A particle on a graph of six sites and six bonds with two leads

A particle hops with amplitude −1 along the bonds 1–2, 2–3, 3–4, 3–5, 4–5, 5–6, and along semi-infinite chains: one at site 1 and one at site 6. The graph's sites have energies ε, and the chains' sites 0. Is the bottom of the spectrum, E₀, a bound state below the band edge −2?
  (a) ε = (0, 0, 0, 0, 0, 0)
  (b) ε = (1, 2, 3, 3, 3, 1)
  (c) ε = (1, 0, 0, 0, 1, 0)
  (d) ε = (0, 0, 1, 0, −1, −1)

Bounds are rounded outwards (lower ones down, upper ones up). Percentages come from the rounded numbers as printed.

(a) No hopping is positive, so for any positive ψ, H minus the ratios Hψ/ψ is a sum of squares. The least ratio is therefore a lower bound, even if ψ is not normalizable. Let ψ change by a factor x with each step out along a chain, where the ratio is then −x − 1/x. With x = 4/7 and ψ = (6, 10, 18, 15, 18, 10), Hψ on the graph is
  −10 − 24/7 = −94/7, −6 − 18 = −24, −10 − 15 − 18 = −43, −18 − 18 = −36, −18 − 15 − 10 = −43, −18 − 40/7 = −166/7
The least ratio is −12/5 there and −65/28 outside, so E₀ ≥ −12/5 = −2.4.

For an upper bound, take x = 1/2 and ψ = (2, 4, 7, 6, 7, 4). A chain at site i has the amplitudes ψᵢx, ψᵢx², …, which add ψᵢ²x²/(1 − x²) to the squared norm and −2ψᵢ²x/(1 − x²) to the energy. Over the chains Σψᵢ² = 20, so ⟨H⟩ = [−2(8 + 28 + 42 + 49 + 42 + 28) − 20·(4/3)]/[170 + 20·(1/3)] = −631/265 ≤ −2.3811. As that is below −2, the particle binds.

Hence −2.4 ≤ E₀ ≤ −2.3811, a gap of 5.0% of the trial state's binding energy (2.3811 − 2 = 0.3811). Numerically (uncertified) E₀ ≈ −2.3830, so the lower bound has 90% of the slack.

(b) With x = 1 and ψ = (3, 2, 2, 2, 2, 3), Hψ is
  3 − 2 − 3 = −2, 4 − 3 − 2 = −1, 6 − 2 − 2 − 2 = 0, 6 − 2 − 2 = 2, 6 − 2 − 2 − 3 = −1, 3 − 2 − 3 = −2
The least ratio is −2/3 there and −2 outside, so E₀ ≥ −2. So nothing binds below the band. Long waves on a chain approach −2, so E₀ = −2.

(c) With x = 5/7 and ψ = (7, 16, 27, 22, 20, 14), Hψ is
  7 − 16 − 5 = −14, −7 − 27 = −34, −16 − 22 − 20 = −58, −27 − 20 = −47, 20 − 27 − 22 − 14 = −43, −20 − 10 = −30
The least ratio is −43/20 there and −74/35 outside, so E₀ ≥ −2.15.

For an upper bound, take x = 2/3 and ψ = (2, 5, 8, 7, 6, 4). Over the chains Σψᵢ² = 20, so ⟨H⟩ = [−2(10 + 40 + 56 + 48 + 42 + 24) + 4 + 36 − 20·(12/5)]/[194 + 20·(4/5)] = −32/15 ≤ −2.1333. As that is below −2, the particle binds.

Hence −2.15 ≤ E₀ ≤ −2.1333, a gap of 13% of the trial state's binding energy (2.1333 − 2 = 0.1333). Numerically E₀ ≈ −2.1369, so the lower bound has 78% of the slack.

(d) With x = 3/7 and ψ = (3, 6, 13, 15, 28, 21), Hψ is
  −6 − 9/7 = −51/7, −3 − 13 = −16, 13 − 6 − 15 − 28 = −36, −13 − 28 = −41, −28 − 13 − 15 − 21 = −77, −21 − 28 − 9 = −58
The least ratio is −36/13 there and −58/21 outside, so E₀ ≥ −36/13 ≥ −2.7693.

For an upper bound, take x = 3/7 and ψ = (1, 2, 4, 5, 9, 7). Over the chains Σψᵢ² = 50, so ⟨H⟩ = [−2(2 + 8 + 20 + 36 + 45 + 63) + 16 − 81 − 49 − 50·(21/20)]/[176 + 50·(9/40)] = −294/107 ≤ −2.7476. As that is below −2, the particle binds.

Hence −2.7693 ≤ E₀ ≤ −2.7476, a gap of 2.9% of the trial state's binding energy (2.7476 − 2 = 0.7476). Numerically E₀ ≈ −2.7505, so the lower bound has 87% of the slack.